Bose–Hubbard model on the breathing pyrochlore lattice at fixed chemical potential: moment bootstrap

Each site of the infinite breathing pyrochlore lattice (up and down tetrahedra share corners) holds any number of bosons, n = b†b. A site has 3 up bonds and 3 down bonds.
H = −Σ_up (b_i†b_j + h.c.) − 2 Σ_down (b_i†b_j + h.c.) + 20 Σ n_i(n_i − 1) − 27 Σ n_i.
Bound e, the lowest energy per site over all particle numbers.

Bounds and proved ranges are rounded outwards (lower ends down, upper ends up). Gaps come from the rounded bounds.

For a first lower bound, dropping (b_i − b_j)†(b_i − b_j) ≥ 0 from every bond leaves 20n(n − 1) − 36n on each site. For n = 0, 1, 2, … this convex function starts 0, −36, −32, 12, so e ≥ −36.

Trial states give the upper bounds −28.48 from a mean-field product with ⟨n⟩ = 1.21 and |⟨b⟩| = 0.81; −28.78 from a product of clusters of 4 sites.

The bootstrap works with the moments of a large periodic lattice's ground state, which stays a ground state when averaged over the space group, complex conjugation and the global phase. Let 1 be a neighbour of site 0 across an up bond and 2 be a neighbour across a down bond, and average over the choices. Then
e = −27⟨n⟩ + 20⟨b†²b²⟩ − 3⟨b₀†b₁⟩ − 6⟨b₀†b₂⟩.
Minimizing this under constraints that the ground state obeys gives a lower bound. For any operators O, the matrix ⟨O†O′⟩ is positive (positivity), and ⟨[H, O]⟩ = 0 (stationarity). As no O can lower the energy, the matrix G(O, O′) = ½⟨O†[H, O′] + O′†[H, O]⟩ is positive too (stability). For example,
G(b, b) = 27⟨n⟩ − 40⟨b†²b²⟩ + 3⟨b₀†b₁⟩ + 6⟨b₀†b₂⟩
G(b†, b†) = −27 + 53⟨n⟩ + 40⟨b†²b²⟩ − 3⟨b₀†b₁⟩ − 6⟨b₀†b₂⟩
G(n, n) = 3⟨b₀†b₁⟩ + 6⟨b₀†b₂⟩
G(b², b²) = 14⟨b†²b²⟩ − 80⟨b†³b³⟩ + 6⟨b₀†²b₀b₁⟩ + 12⟨b₀†²b₀b₂⟩
G(b†b², b†b²) = −13⟨b†²b²⟩ − 93⟨b†³b³⟩ − 40⟨b†⁴b⁴⟩ + 6⟨b₀†²b₀b₁⟩ + 12⟨b₀†²b₀b₂⟩ + 3⟨b₀†³b₀²b₁⟩ + 6⟨b₀†³b₀²b₂⟩
G(b†², b†²) = −28 + 424⟨n⟩ + 466⟨b†²b²⟩ + 80⟨b†³b³⟩ − 12⟨b₀†b₁⟩ − 24⟨b₀†b₂⟩ − 6⟨b₀†²b₀b₁⟩ − 12⟨b₀†²b₀b₂⟩
G(b, b†b²) = −13⟨b†²b²⟩ − 40⟨b†³b³⟩ + 3⟨b₀†²b₀b₁⟩ + 6⟨b₀†²b₀b₂⟩

The first rung is positivity for the operators 1, b₀², b₀³, and b, b† and n on site 0 and its 6 neighbours. Later rungs add stationarity and stability, which grow with the moments in use, and these groups of operators with their adjoints (not counting any that the first rung has):
hops (12 operators): b_i†b_j, n_j on bonds at site 0
far (36 operators): b within two steps
cubics (62 operators): b_i, n_i b_i, n_i b_j, b_i†b_j² on the hops' bonds
pairs (25 operators): b_i², b_i b_j there
quartics (37 operators): b_i†²b_i², b_i†²b_i b_j, n_i n_j there
integers: ⟨O†(n₀ − m)(n₀ − m − 1)O′⟩ is positive, for m = 0…3 and O of degree 2 or less
Each dual certificate is checked in interval arithmetic. Its residual is controlled by a priori bounds ⟨b†ᵏbᵏ⟩ ≤ 1.9, 1.8, 0.86, 0.44, … for k = 1, 2, …, which follow from G(bᵏ, bᵏ) ≥ 0.

Each row keeps the earlier constraints. Where there was a choice, the first column shows the gap that each candidate would leave, and the best was taken. Gaps to −28.78 are relative to the size of the best trial state's hopping energy, which is 6.09.
gap if added | added | moments | largest matrix | e ≥ | gap | seconds (other candidates excluded)
– | first rung | 11 | 8 | −39.21 | 171% | 0.02
– | stationarity and stability | 24 | 8 | −39.21 | 171% | 0.03
hops 31%, far 171%, cubics 44%, pairs 171%, quartics 86%, integers 119% | hops | 136 | 20 | −30.69 | 31% | 0.09
far 31%, cubics 27%, pairs 28%, quartics 13%, integers 31% | quartics | 335 | 57 | −29.57 | 13% | 0.3
far 13%, cubics 12%, pairs 13%, integers 12% | cubics | 874 | 57 | −29.50 | 12% | 4
far 10%, pairs 12%, integers 11% | far | 1350 | 57 | −29.40 | 10% | 9
pairs 10%, integers 9.4% | integers | 1350 | 57 | −29.35 | 9.4% | 7
– | pairs | 1350 | 57 | −29.34 | 9.2% | 8
The last rung has 148 stationarity equations. Its gap is 30% without stability, 27%* without quartics, 15% without hops, 12% without cubics, 11% without far, 10% without integers, 9.4% without stationarity and 9.4% without pairs. An asterisk means that the solver stalled short of the optimum, and the entry is the best that was certified with those constraints or some of them.

Some optimal moments of the first and last rungs follow. They are uncertified, and quantities at an optimum use their unrounded values. Extremizing a moment on the last rung, with the energy held below the best trial state's, proves a range for it. A dash marks a first-rung moment that isn't in e, or a range that wasn't calculated.
moment | first rung | last rung | proved range
⟨n⟩ | 1.40 | 1.22 | 1.08 to 1.34
⟨b†²b²⟩ | 0.56 | 0.51 | 0.22 to 0.75
⟨b₀†b₁⟩ | 1.40 | 0.69 | 0.35 to 0.89
⟨b₀†b₂⟩ | 1.400 | 0.743 | –
⟨n₀n₁⟩ | – | 1.458 | –
⟨b†³b³⟩ | – | 0.032 | –
At the last optimum, G(b, b†b²)² ≤ G(b, b) G(b†b², b†b²) reads 2.21² ≤ 19.2 × 2.30. The density is strictly between 1 and 2, which excludes a Mott insulator of integer filling. In all, −29.34 ≤ e ≤ −28.78. Fitted to the last rung's moments, the operator A ≈ b₀ + 2.91n₀b₀ − 0.35 Σ_up b_j − 0.43 Σ_down b_j + 0.16n₀ Σ_up b_j + 0.095n₀ Σ_down b_j − 0.22 Σ_up n_j b_j − 0.56 Σ_down n_j b_j has ⟨A†A⟩ = 0.0035 before rounding, against 1.2 for its first term alone, so its square is a nearly tight constraint.

With stationarity, stability, hops, quartics and cubics added, at other chemical potentials:
coefficient of Σ n | e ≥ | trial state's e | ⟨n⟩
−7 | −8.95 | −8.24 | 0.72 to 1.01
−17 | −18.53 | −17.86 | 0.90 to 1.13
−37 | −43.54 | −42.45 | 1.33 to 1.75
−47 | −60.61 | −59.20 | 1.60 to 1.99